Ground-state bootstrap of a loop of three Josephson junctions

Superconducting islands 1 and 2 and the ground, 0, are joined by the junctions 1–0 (two pairs at a time), 1–2 (flux phase π) and 2–0 (area 0.75). A junction of the default area, 1, has capacitance C and Josephson energy 3, in units of e²/2C. H = 4nᵀc⁻¹n + V, where c is the capacitance matrix in units of C, nⱼ = −i ∂/∂φⱼ counts Cooper pairs, with no cut-off, and
  V = −2.25 cos φ₂ − 3 cos 2φ₁ + 3 cos(φ₁ − φ₂).
Bound the ground energy E₀ on both sides.

Bounds, including derived ones, are rounded outwards (lower ones down, upper ones up). Gaps and growth factors come from the printed numbers.

Here c = [2, −1; −1, 1.75], so the charging energy is 2.8n₁² + 3.2n₁n₂ + 3.2n₂². The ground state is invariant under (φ₁, φ₂) → (−φ₁, −φ₂). For an angle θ, write i[H, θ] = 2κm with [θ, m] = i, and V′ = i[m, V]. The stationarity of m sin tθ is the recursion 2κt⟨m cos tθ m⟩ = ⟨V′ sin tθ⟩ − ½κt³⟨cos tθ⟩. For instance, at t = 1:
  θ = 2φ₁: κ = 11.2, m = (7n₁ + 4n₂)/14, V′ = (9 sin φ₂ + 42 sin 2φ₁ − 9 sin(φ₁ − φ₂))/14
    ⟨m cos θ m⟩ = (210 − 784⟨cos 2φ₁⟩ − 45⟨cos(φ₁ + φ₂)⟩ − 45⟨cos(2φ₁ + φ₂)⟩ + 45⟨cos(2φ₁ − φ₂)⟩ − 210⟨cos 4φ₁⟩ + 45⟨cos(3φ₁ − φ₂)⟩)/3136
  θ = φ₁ − φ₂: κ = 2.8, m = (3n₁ − 4n₂)/7, V′ = (−9 sin φ₂ + 18 sin 2φ₁ − 21 sin(φ₁ − φ₂))/7
    ⟨m cos θ m⟩ = (−105 + 45⟨cos φ₁⟩ + 90⟨cos(φ₁ + φ₂)⟩ − 98⟨cos(φ₁ − φ₂)⟩ − 45⟨cos(φ₁ − 2φ₂)⟩ − 90⟨cos(3φ₁ − φ₂)⟩ + 105⟨cos(2φ₁ − 2φ₂)⟩)/392
  θ = φ₂: κ = 3.2, m = 0.5n₁ + n₂, V′ = 2.25 sin φ₂ + 3 sin 2φ₁ + 1.5 sin(φ₁ − φ₂)
    ⟨m cos θ m⟩ = (45 − 30⟨cos φ₁⟩ − 64⟨cos φ₂⟩ − 45⟨cos 2φ₂⟩ − 60⟨cos(2φ₁ + φ₂)⟩ + 60⟨cos(2φ₁ − φ₂)⟩ + 30⟨cos(φ₁ − 2φ₂)⟩)/256

For a real periodic F, H is the local energy ε = (H exp F)/exp F plus a positive form in the operators ∂ⱼ − ∂ⱼF. Take
  F = 0.4 cos φ₂ + 0.22 cos 2φ₁ − 0.54 cos(φ₁ − φ₂)
  ∂₁F = −0.44 sin 2φ₁ + 0.54 sin(φ₁ − φ₂)
  ∂₂F = −0.4 sin φ₂ − 0.54 sin(φ₁ − φ₂)
  ε = −0.93528 + 0.3456 cos φ₁ − 0.97 cos φ₂ − 0.536 cos 2φ₁ + 0.28512 cos(φ₁ + φ₂) + 1.488 cos(φ₁ − φ₂) + 0.256 cos 2φ₂ + 0.2816 cos(2φ₁ + φ₂) − 0.2816 cos(2φ₁ − φ₂) − 0.3456 cos(φ₁ − 2φ₂) + 0.27104 cos 4φ₁ − 0.28512 cos(3φ₁ − φ₂) + 0.40824 cos(2φ₁ − 2φ₂)
A sum of squares proves ε ≥ −3.52, so E₀ ≥ −3.52. With more harmonics,
  F = −0.34 cos φ₁ + 0.42 cos φ₂ + 0.15 cos 2φ₁ − 0.66 cos(φ₁ − φ₂) + 0.01 cos(φ₁ − 2φ₂) − 0.02 cos(2φ₁ − 2φ₂)
  ε = −1.18262 − 0.22112 cos φ₁ − 1.14624 cos φ₂ − 1.15816 cos 2φ₁ + 0.00912 cos(φ₁ + φ₂) + 1.2864 cos(φ₁ − φ₂) + 0.29528 cos 2φ₂ − 0.2856 cos 3φ₁ + 0.2016 cos(2φ₁ + φ₂) + 0.09456 cos(2φ₁ − φ₂) + 0.0012 cos(φ₁ + 2φ₂) − 0.36784 cos(φ₁ − 2φ₂) + 0.126 cos 4φ₁ − 0.2376 cos(3φ₁ − φ₂) + 0.3872 cos(2φ₁ − 2φ₂) + 0.02016 cos(φ₁ − 3φ₂) + 0.01512 cos(3φ₁ − 2φ₂) − 0.05592 cos(2φ₁ − 3φ₂) − 0.0144 cos(4φ₁ − 2φ₂) + 0.07392 cos(3φ₁ − 3φ₂) + 0.00046 cos(2φ₁ − 4φ₂) − 0.00176 cos(3φ₁ − 4φ₂) + 0.00224 cos(4φ₁ − 4φ₂)
Now ε ≥ −3.16, so E₀ ≥ −3.16.

At level L, an operator O combines products of up to L of V's exponentials, and of up to L − 1 with one nⱼ. Every state has ⟨O†O⟩ ≥ 0, and the ground state is stationary and has ⟨O†[H, O]⟩ ≥ 0 too. The least and greatest ⟨H⟩ that they allow bound E₀, by exactly checked semidefinite duals. The gap is from the lower bound to the best trial energy, relative to the energy gained from V, −E₀ ≈ 2.56.

L | operators | lower, from ⟨O†O⟩ alone | lower | upper | gap | seconds
1 | 9 | −3.61 | −3.17 | none | 0.24 | 0.07
2 | 39 | −2.593 | −2.571 | 0.52 | 0.0044 | 0.6
3 | 103 | −2.5637 | −2.559880 | −0.83 | 7.4×10⁻⁶ | 14

Trial states give E₀ ≤ −1.93 (a product state) and E₀ ≤ −2.559861 (all |nⱼ| ≤ 15). With constraints left out at level 2:

restriction | lower | distance from the best trial energy grows by
no exponential multiplies an nⱼ | −2.641 | ×7.3
only multiples of one term's angle | −2.631 | ×6.4
⟨O†[H, O]⟩ ≥ 0 only at level 1, stationarity kept | −2.590 | ×2.7
no product of two exponentials | −2.70 | ×13
no new operator uses φ₂ | −2.69 | ×12

The constraints bound other means too. The last two columns are uncertified.

mean of | certified at level 2, with ⟨H⟩ ≤ the trial energy | an optimum of ⟨O†O⟩ ≥ 0 at level 1 | product state
cos 2φ₁ | [0.333, 0.361] | 0.46 | 0.38
cos(φ₁ − φ₂) | [−0.715, −0.680] | −0.72 | −0.50
cos φ₂ | [0.620, 0.673] | 0.69 | 0.68
n₁² | [0.504, 0.567] | 0.38 | 0.43
n₁n₂ | [−0.268, −0.233] | −0.19 | 0 within 10⁻⁴
n₂² | [0.398, 0.440] | 0.32 | 0.32

O = −0.5 sin φ₂ − sin(φ₁ − φ₂) has zero mean, ⟨O[H, O]⟩ ≤ 3.102 and ⟨O²⟩ ≥ 0.64, so E₁ − E₀ ≤ 4.847 (diagonalization gives 2.840). Second-order perturbation theory gives −2.800, which is provably too low. The harmonic approximation min V + ½Σω, with min V ≈ −8.25 and ω ≈ 4.90, 8.63, gives −1.485, which is provably too high.